Bounds on the magnetization curve of the spin-1/2 Heisenberg antiferromagnet on the square lattice

Spins 1/2 sit on the infinite square lattice. Its 2D cell has one site (A), and A(1,0) is A shifted by (1,0) cells. Each cell's two bonds are equivalent, with J = 1: A–A(1,0), A–A(0,1).
H = Σ J Sᵢ·Sⱼ − h Σ Sᶻᵢ counts each bond once, with ħ = 1. Bound the ground-state energy per site e at every h ≥ 0, and the field h* at which all spins become polarized.

Decimal bounds and ranges are rounded outwards (lower ends down, upper ends up). Gaps come from the rounded bounds.

Let c be the mean of ⟨S·S⟩ over the bonds, and m that of ⟨Sᶻ⟩. Then e = 2c − hm. A piece with total spin T has Tᶻ ≤ T, so any rising line under its levels, plotted against T, is an operator inequality in Tᶻ. Averaged over the piece's symmetry copies, it holds for these means in any state. S₁, S₂, … are a piece's spins as listed, and a sum of spins shares its letter with its quantum number.

The bond A–A(1,0) has levels −3/4, 1/4 at T = 0, 1, so c ≥ max[−3/4, 2m − 3/4].
(a) On the four-arm star {A, A(1,0), A(−1,0), A(0,1), A(0,−1)}, K = S₂+S₃+S₄+S₅ and T = S₁+K give S₁·K = (1/2)T(T+1) − (1/2)K(K+1) − 3/8. Its lowest level for each T is −1, −3/2, 1 at T = 1/2, 3/2, 5/2, and Tᶻ averages to 5m. So
  4c ≥ max[−3/2, (25/2)m − 21/4].
(b) On the square {A, A(1,1), A(1,0), A(0,1)} (opposite corners first), K = S₁+S₂, L = S₃+S₄ and T = K+L give K·L = (1/2)T(T+1) − (1/2)L(L+1) − (1/2)K(K+1). Its lowest level for each T is −2, −1, 1 at T = 0, 1, 2, and Tᶻ averages to 4m. So
  4c ≥ max[−2, 4m − 2, 8m − 3].

Minimizing e under these, with c ≤ 1/4 and |m| ≤ 1/2, gives a broken line:
h | optimal c | optimal m | e ≥
0 to 2 | −3/8 | 1/8 | −3/4 − (1/8)h
2 to 4 | −1/4 | 1/4 | −1/2 − (1/4)h
above 4 | 1/4 | 1/2 | 1/2 − (1/2)h
As e is concave in h, and its slope is at least −1/2, only the corners need proof, each by a positive combination of the inequalities:
  h = 0: e = 2c ≥ −3/4
  h = 2: e = 2(c − m) ≥ −1
  h = 4: e = 2(c − 2m) ≥ −3/2

Trial states give upper bounds. In the cone state the spins have an azimuth advancing by 180° and 180° per cell along the axes, and one polar angle θ. So e ≤ −(1/2) sin²θ + (1/2) cos²θ − (1/2)h cos θ, which is least at cos θ = (1/4)h, up to 1.
State 1 has all spins up: c = 1/4 and m = 1/2, so e ≤ 1/2 − (1/2)h.

The pieces are added one at a time below. Gaps are relative to 0.500, the size of the trial energy at h = 0. The last column is what the inequalities allow once e is at most the trial energy, before that is rounded.
h | e ≥ from bonds | with (a) | with (b) | e ≤ | gap | m over its saturated value
0 | −1.500 | −0.750 | −0.750 | −0.500 (cone) | 50% | ≤ 0.50
1 | −1.500 | −0.938 | −0.875 | −0.562 (cone) | 63% | ≤ 0.63
2 | −1.500 | −1.125 | −1.000 | −0.750 (cone) | 50% | ≤ 0.75
3 | −1.500 | −1.313 | −1.250 | −1.062 (cone) | 38% | 0.20 to 0.88

Above h = 4 the lower bound equals the polarized state's energy, so h* ≤ 4. The cone is lower than that state up to h = 4. So h* = 4 exactly.